The Jordan–Wigner solution of the XY model on a pentagon

Each site has a spin ½ with Pauli matrices X, Y, Z, and a string is a product of these. Enclose the lowest eigenvalue E₀ of
  (a) H = X₁X₂ + X₂X₃ + X₃X₄ + X₄X₅ + X₁X₅ − Y₁Y₂ − Y₂Y₃ − Y₃Y₄ − Y₄Y₅ − Y₁Y₅
  (b) H = −X₁X₂ − X₂X₃ − X₃X₄ − X₄X₅ − X₁X₅ − Y₁Y₂ − Y₂Y₃ − Y₃Y₄ − Y₄Y₅ − Y₁Y₅
  (c) H = 2X₁X₂ + 2X₂X₃ + 2X₃X₄ + 2X₄X₅ + 2X₁X₅ − 3Y₁Y₂ − 3Y₂Y₃ − 3Y₃Y₄ − 3Y₄Y₅ − 3Y₁Y₅

Bounds, including intermediate ones, are rounded outwards (lower ones down, upper ones up). Percentages come from the rounded numbers as printed.

(a) Let aⱼ = Z₁⋯Zⱼ₋₁Xⱼ and bⱼ = Z₁⋯Zⱼ₋₁Yⱼ, which all anticommute and square to 1. The parity Π = Z₁Z₂Z₃Z₄Z₅ commutes with H. Then X₁X₂ = ia₂b₁, X₂X₃ = ia₃b₂, X₃X₄ = ia₄b₃, X₄X₅ = ia₅b₄, X₁X₅ = −ia₁b₅Π, Y₁Y₂ = ia₁b₂, Y₂Y₃ = ia₂b₃, Y₃Y₄ = ia₃b₄, Y₄Y₅ = ia₄b₅, Y₁Y₅ = −ia₅b₁Π. So H = Σ Mⱼₖ iaⱼbₖ in each sector. Rotating the a's and the b's separately makes M diagonal, so the levels are Σ ±ε over its singular values ε. The level −Σε has Π = sign det M, and each change of a sign flips Π.

For Π = 1, M = [[0, −1, 0, 0, −1], [1, 0, −1, 0, 0], [0, 1, 0, −1, 0], [0, 0, 1, 0, −1], [1, 0, 0, 1, 0]] and MMᵀ = [[2, 0, −1, 1, 0], [0, 2, 0, −1, 1], [−1, 0, 2, 0, −1], [1, −1, 0, 2, 0], [0, 1, −1, 0, 2]], with characteristic polynomial x⁵ − 10x⁴ + 35x³ − 50x² + 25x = x(x² − 5x + 5)². Its roots x = ε² give
  ε² = 0, so ε = 0
  ε² = 5/2 − √5/2, so 1.175 < ε < 1.176, twice
  ε² = 5/2 + √5/2, so 1.902 < ε < 1.903, twice
As det M = 0, a zero mode fixes the parity at no cost. The lowest level is at least −1.176 − 1.176 − 1.903 − 1.903 = −6.158 and at most −6.154.

For Π = −1, M = [[0, −1, 0, 0, 1], [1, 0, −1, 0, 0], [0, 1, 0, −1, 0], [0, 0, 1, 0, −1], [−1, 0, 0, 1, 0]] and MMᵀ = [[2, 0, −1, −1, 0], [0, 2, 0, −1, −1], [−1, 0, 2, 0, −1], [−1, −1, 0, 2, 0], [0, −1, −1, 0, 2]], with characteristic polynomial x⁵ − 10x⁴ + 35x³ − 50x² + 25x = x(x² − 5x + 5)². Its roots x = ε² give
  ε² = 0, so ε = 0
  ε² = 5/2 − √5/2, so 1.175 < ε < 1.176, twice
  ε² = 5/2 + √5/2, so 1.902 < ε < 1.903, twice
As det M = 0, a zero mode fixes the parity at no cost. The lowest level is at least −1.176 − 1.176 − 1.903 − 1.903 = −6.158 and at most −6.154.

So −6.158 ≤ E₀ ≤ −6.154, and these bounds do not separate the two parities. The term-by-term bound, −10, is 62% deeper than this lower bound.

(b) For Π = 1, M = [[0, −1, 0, 0, 1], [−1, 0, −1, 0, 0], [0, −1, 0, −1, 0], [0, 0, −1, 0, −1], [1, 0, 0, −1, 0]] and MMᵀ = [[2, 0, 1, −1, 0], [0, 2, 0, 1, −1], [1, 0, 2, 0, 1], [−1, 1, 0, 2, 0], [0, −1, 1, 0, 2]], with characteristic polynomial x⁵ − 10x⁴ + 35x³ − 50x² + 25x − 4 = (x − 4)(x² − 3x + 1)². Its roots x = ε² give
  ε² = 4, so ε = 2
  ε² = 3/2 − √5/2, so 0.618 < ε < 0.619, twice
  ε² = 3/2 + √5/2, so 1.618 < ε < 1.619, twice
As det M = 2, no mode need be excited. The lowest level is at least −0.619 − 0.619 − 1.619 − 1.619 − 2 = −6.476 and at most −6.472.

For Π = −1, M = [[0, −1, 0, 0, −1], [−1, 0, −1, 0, 0], [0, −1, 0, −1, 0], [0, 0, −1, 0, −1], [−1, 0, 0, −1, 0]] and MMᵀ = [[2, 0, 1, 1, 0], [0, 2, 0, 1, 1], [1, 0, 2, 0, 1], [1, 1, 0, 2, 0], [0, 1, 1, 0, 2]], with characteristic polynomial x⁵ − 10x⁴ + 35x³ − 50x² + 25x − 4 = (x − 4)(x² − 3x + 1)². Its roots x = ε² give
  ε² = 4, so ε = 2
  ε² = 3/2 − √5/2, so 0.618 < ε < 0.619, twice
  ε² = 3/2 + √5/2, so 1.618 < ε < 1.619, twice
As det M = −2, no mode need be excited. The lowest level is at least −0.619 − 0.619 − 1.619 − 1.619 − 2 = −6.476 and at most −6.472.

So −6.476 ≤ E₀ ≤ −6.472, and these bounds do not separate the two parities. The term-by-term bound, −10, is 54% deeper than this lower bound.

(c) For Π = 1, M = [[0, −3, 0, 0, −2], [2, 0, −3, 0, 0], [0, 2, 0, −3, 0], [0, 0, 2, 0, −3], [3, 0, 0, 2, 0]] and MMᵀ = [[13, 0, −6, 6, 0], [0, 13, 0, −6, 6], [−6, 0, 13, 0, −6], [6, −6, 0, 13, 0], [0, 6, −6, 0, 13]], with characteristic polynomial x⁵ − 65x⁴ + 1510x³ − 14950x² + 58025x − 44521 = (x − 1)(x² − 32x + 211)². Its roots x = ε² give
  ε² = 1, so ε = 1
  ε² = 16 − 3√5, so 3.048 < ε < 3.049, twice
  ε² = 16 + 3√5, so 4.765 < ε < 4.766, twice
As det M = 211, no mode need be excited. The lowest level is at least −1 − 3.049 − 3.049 − 4.766 − 4.766 = −16.63 and at most −16.626.

For Π = −1, M = [[0, −3, 0, 0, 2], [2, 0, −3, 0, 0], [0, 2, 0, −3, 0], [0, 0, 2, 0, −3], [−3, 0, 0, 2, 0]] and MMᵀ = [[13, 0, −6, −6, 0], [0, 13, 0, −6, −6], [−6, 0, 13, 0, −6], [−6, −6, 0, 13, 0], [0, −6, −6, 0, 13]], with characteristic polynomial x⁵ − 65x⁴ + 1510x³ − 14950x² + 58025x − 44521 = (x − 1)(x² − 32x + 211)². Its roots x = ε² give
  ε² = 1, so ε = 1
  ε² = 16 − 3√5, so 3.048 < ε < 3.049, twice
  ε² = 16 + 3√5, so 4.765 < ε < 4.766, twice
As det M = −211, no mode need be excited. The lowest level is at least −1 − 3.049 − 3.049 − 4.766 − 4.766 = −16.63 and at most −16.626.

So −16.630 ≤ E₀ ≤ −16.626, and these bounds do not separate the two parities. The term-by-term bound, −25, is 50% deeper than this lower bound.